Bounds on the spin states of ions of spin 1 and 3/2 joined by a ligand at 135°

The cluster has seven orbitals and nine electrons, with model parameters in eV:
- ion A: orbitals d₁ and d₂ at ε = −5.4; U = 5, J = 0.8
- ligand L: orbitals x and y at ε = −8; U = 4, J = 0.8
- ion B: orbitals d₁, d₂ and d₃ at ε = −8.8; U = 5, J = 0.8
Each atom has Σ εᵢnᵢ + U Σ nᵢ↑nᵢ↓, plus Kanamori's (U − 5J/2)nᵢnⱼ − 2J Sᵢ·Sⱼ + J(c†ᵢ↑c†ᵢ↓cⱼ↓cⱼ↑ + h.c.) for each pair of its orbitals. The hopping −t Σσ (c†ᵢσ cⱼσ + h.c.) has t = 0.74 for A(d₁)–L(x); t = −0.74 for B(d₁)–L(x); t = 0.31 for A(d₁)–L(y) and B(d₁)–L(y).

E(S) is this finite model's lowest energy with total spin S, measured from −42.8 eV, the rounded minimum without hopping. Which spin is lowest, and how much of the Hilbert space does a proof need?

Bounds are rounded outwards (lower ones down, upper ones up, after a tiny safety margin that can shift even round values). Differences and percentages come from the printed numbers.

Write n(s) for an atom with n electrons and spin s. The atomic multiplets used below are
- A: 1(1/2) at −5.4; 2(1) at −8.2; 2(0) at −6.6; 3(1/2) at −5.2
- L: 2(1) at −14.4; 2(0) at −12.8 and −11.2; 3(1/2) at −16; 4(0) at −16
- B: 2(1) at −15; 3(3/2) at −18.6; 3(1/2) at −16.2; 4(1) at −15.6; 4(0) at −14

Sort the states of spin S into classes by the multiplet on each atom. If a state's parts have lengths xₖ, then ⟨H⟩ ≥ Σ fₖxₖ² − 2Σ τₖₗxₖxₗ, where fₖ is class k's atomic energy and τₖₗ, for l < k, is the norm of the hopping between two classes. So this comparison matrix's lowest eigenvalue bounds E(S) from below. H also conserves the parity of the electron count in each of {A(d₁), L(x), L(y), B(d₁)}, A(d₂), B(d₂) and B(d₃), so each parity sector can have its own matrix, and E(S) is at least the least of their bounds. Numerically a lowest state lies in (even, odd, odd, odd) for S = 1/2, 3/2 and 5/2. There the matrix has 19 classes for S = 1/2, 14 classes for S = 3/2 and four classes for S = 5/2, of which the table lists the main ones.

class | A L B | f | τ to earlier rows, S = 1/2 | τ to earlier rows, S = 3/2 | τ to earlier rows, S = 5/2 | x² at the bound, S = 1/2 | true weight
1 | 2(1) 4(0) 3(3/2) | 0 | – | – | – | 0.848 | 0.884
2 | 2(0) 4(0) 3(3/2) | 1.6 | no such state | – | no such state | – | –
3 | 2(1) 4(0) 3(1/2) | 2.4 | – | – | no such state | 0.008 | <10⁻⁵
4 | 2(1) 3(1/2) 4(1) | 3 | 0.802 to 1, 0.802 to 3 | 0.802 to 1, 0.802 to 3 | 0.802 to 1 | 0.075 | 0.057
5 | 3(1/2) 3(1/2) 3(3/2) | 3 | 0.802 to 1 | 0.802 to 1, 0.802 to 2 | 0.802 to 1 | 0.059 | 0.056
6 | 2(0) 4(0) 3(1/2) | 4 | – | no such state | no such state | 0.00009 | <10⁻⁵
7 | 2(0) 3(1/2) 4(1) | 4.6 | 0.802 to 6 | 0.802 to 2 | no such state | 0.0003 | 0.00005
8 | 2(1) 3(1/2) 4(0) | 4.6 | 0.802 to 3 | 0.802 to 3 | no such state | 0.0003 | <10⁻⁵
9 | 3(1/2) 3(1/2) 3(1/2) | 5.4 | 0.802 to 3, 0.802 to 6 | 0.802 to 3 | no such state | 0.001 | 0.00004
10 | 1(1/2) 4(0) 4(1) | 5.8 | 0.983 to 4, 0.567 to 7 | 0.983 to 4, 0.567 to 7 | no such state | 0.002 | 0.0007
11 | 3(1/2) 4(0) 2(1) | 6.6 | 0.926 to 5, 0.655 to 9 | 0.926 to 5, 0.655 to 9 | no such state | 0.001 | 0.0005
12 | 3(1/2) 2(1) 4(1) | 7.6 | 0.802 to 4, 0.463 to 5, 0.695 to 7, 0.802 to 9 | 0.802 to 4, 0.802 to 5, 0.695 to 7, 0.655 to 9 | 0.802 to 4, 0.802 to 5 | 0.002 | 0.0004
13 | 3(1/2) 2(0) 4(1) | 9.2 | 0.695 to 4, 0.655 to 5, 0.401 to 7, 0.463 to 9 | 0.695 to 4, 0.655 to 5, 0.401 to 7, 0.463 to 9 | no such state | 0.002 | 0.001
14 | 3(1/2) 2(0) 4(1) | 10.8 | 0.695 to 4, 0.655 to 5, 0.401 to 7, 0.463 to 9 | 0.695 to 4, 0.655 to 5, 0.401 to 7, 0.463 to 9 | no such state | 0.001 | 0.0004
the rest | … | … | … | … | … | 0.00006 | <0.0001

With their entries unrounded, the whole matrices' lowest eigenvalues are at least −0.4498, −0.4832 and −0.3978. Next, keep all states below a cut in f. Alone they give an upper bound. Keeping their coupling to the rest, whose own block is replaced by floors from its comparison matrix, gives a lower bound. For S = 1/2 the cuts keep 1, 6, 114, 245 and 411 of 490 states. The last row is a verified diagonalization, and the others took 1.7 s in all.

method | E(1/2) | E(3/2) | E(5/2)
classes by charge alone | ≥ −0.8084 | ≥ −0.8081 | ≥ −0.4045
classes by multiplet | ≥ −0.4838 | ≥ −0.5416 | ≥ −0.4045
classes by multiplet and parity | ≥ −0.4498 | ≥ −0.4832 | ≥ −0.3978
cut at 1 eV | [−0.450, 0.001] | [−0.484, 0.001] | [−0.398, 0.001]
cut at 3 eV | [−0.450, 0.001] | [−0.484, 0.001] | [−0.398, 0.001]
cut at 6 eV | [−0.4049, −0.3844] | [−0.3992, −0.3830] | [−0.3895, −0.3807]
cut at 10 eV | [−0.4049, −0.4002] | [−0.3992, −0.3962] | [−0.3895, −0.3894]
cut at 16 eV | [−0.4049, −0.4048] | [−0.3992, −0.3991] | [−0.3895, −0.3894]
all states | [−0.40486, −0.40485] | [−0.39916, −0.39915] | [−0.38946, −0.38945]

For S = 1/2 the multiplet bound in the sector shown misses the last row's upper end by 0.04495 eV, or 11% of |E(1/2)|, which measures the gain from hopping. Making the true state's couplings between classes all negative changes nothing, so the slack comes from its parts not attaining the norms and floors. The ground state is a doublet, and the quartet is 5.69 to 5.71 meV higher. Given its upper bound, the rows down to the cut at 6 eV already exclude the other spins shown. Comparing the bounds by multiplet and parity with each other would wrongly favour S = 3/2. Successive intervals from S = 1/2 are in the ratio 1 : 1.70, where a Heisenberg coupling gives 1 : 5/3 and pure double exchange gives equal ones.

With every hopping scaled, the bound by multiplet and parity and a numerical eigenvector give these brackets.

factor | E(1/2) | E(3/2) | E(5/2) | width/|E(1/2)|
0.25 | [−0.02691, −0.02671] | [−0.02705, −0.02668] | [−0.02668, −0.02663] | 0.75%
0.5 | [−0.1086, −0.1055] | [−0.1110, −0.1051] | [−0.10507, −0.10439] | 2.9%
1.5 | [−1.066, −0.860] | [−1.181, −0.839] | [−0.831, −0.800] | 24%
2 | [−1.985, −1.438] | [−2.163, −1.390] | [−1.361, −1.294] | 38%